The saturation field of the spin-1 Heisenberg two-leg ladder

Each cell n ∈ ℤ has spins aₙ and bₙ of length 1 (ħ = 1), and

H = H₀ − h Sᶻ_total, with H₀ = Σₙ [aₙ·aₙ₊₁ + bₙ·bₙ₊₁ + aₙ·bₙ].

Bracket h_sat, the least h at which the polarized state is a ground state.

Upper bounds are rounded up, after adding a tiny safety margin.

The polarized state has ⟨H₀⟩ = 3 per cell. A magnon (one spin lowered by a step) of momentum k costs an eigenvalue of h + T, where the Hermitian matrix T has

T_aa = −3 + 2 cos k, T_bb = −3 + 2 cos k, T_ab = 1.

With u = cos k, det(h + T) = (h + 2u − 4)(h + 2u − 2). This is h(h − 2) at k = 0 and (h − 6)(h − 4) at k = π. Over all k, the largest root in h occurs at k = π. Below it a magnon lowers the energy, so h_sat ≥ h₁ = 6, where det(h + T) = 4(u + 1)(u + 2).

For each spin let ν = s − Sᶻ and β = S⁺/√(2s). Then, summing the quadratic form over sites, H = const + β†(h + T)β + V, with

V = Σₙ [ν(aₙ)ν(aₙ₊₁) + ν(bₙ)ν(bₙ₊₁) + ν(aₙ)ν(bₙ) + (h − 3) ν(aₙ)(ν(aₙ) − 1)/2 + (h − 3) ν(bₙ)(ν(bₙ) − 1)/2].

At h = 6, with |A|² = A†A, β†(h + T)β = Σₙ [(1/2) |a⁺ₙ + a⁺ₙ₊₁|² + (1/2) |b⁺ₙ + b⁺ₙ₊₁|² + (1/2) |a⁺ₙ + b⁺ₙ|²]. Every part is nonnegative at h₁, so h_sat = h₁ exactly.

For comparison, H is the sum of the translates of

K = a₁·a₂ + b₁·b₂ + (1/2) (a₁·b₁ + a₂·b₂) − h[(1/2) (aᶻ₁ + aᶻ₂ + bᶻ₁ + bᶻ₂)],

whose polarized state lies below all its states with 1, 2, 3 and 4 magnons beyond h ≈ 6.00000, 5.303, 4.567 and 3.823 respectively (no larger number needs more than the highest of these), so h_sat ≤ 6.00001.

With coupling g on aₙ·bₙ, the cluster a₁…b₃ confirms each h₁ as h_sat to 0.00001:

g | h₁ | reached at
−1 | 4 | k = π
0.25 | 4.5 | k = π
0.5 | 5 | k = π
1.5 | 7 | k = π
2 | 8 | k = π
3 | 10 | k = π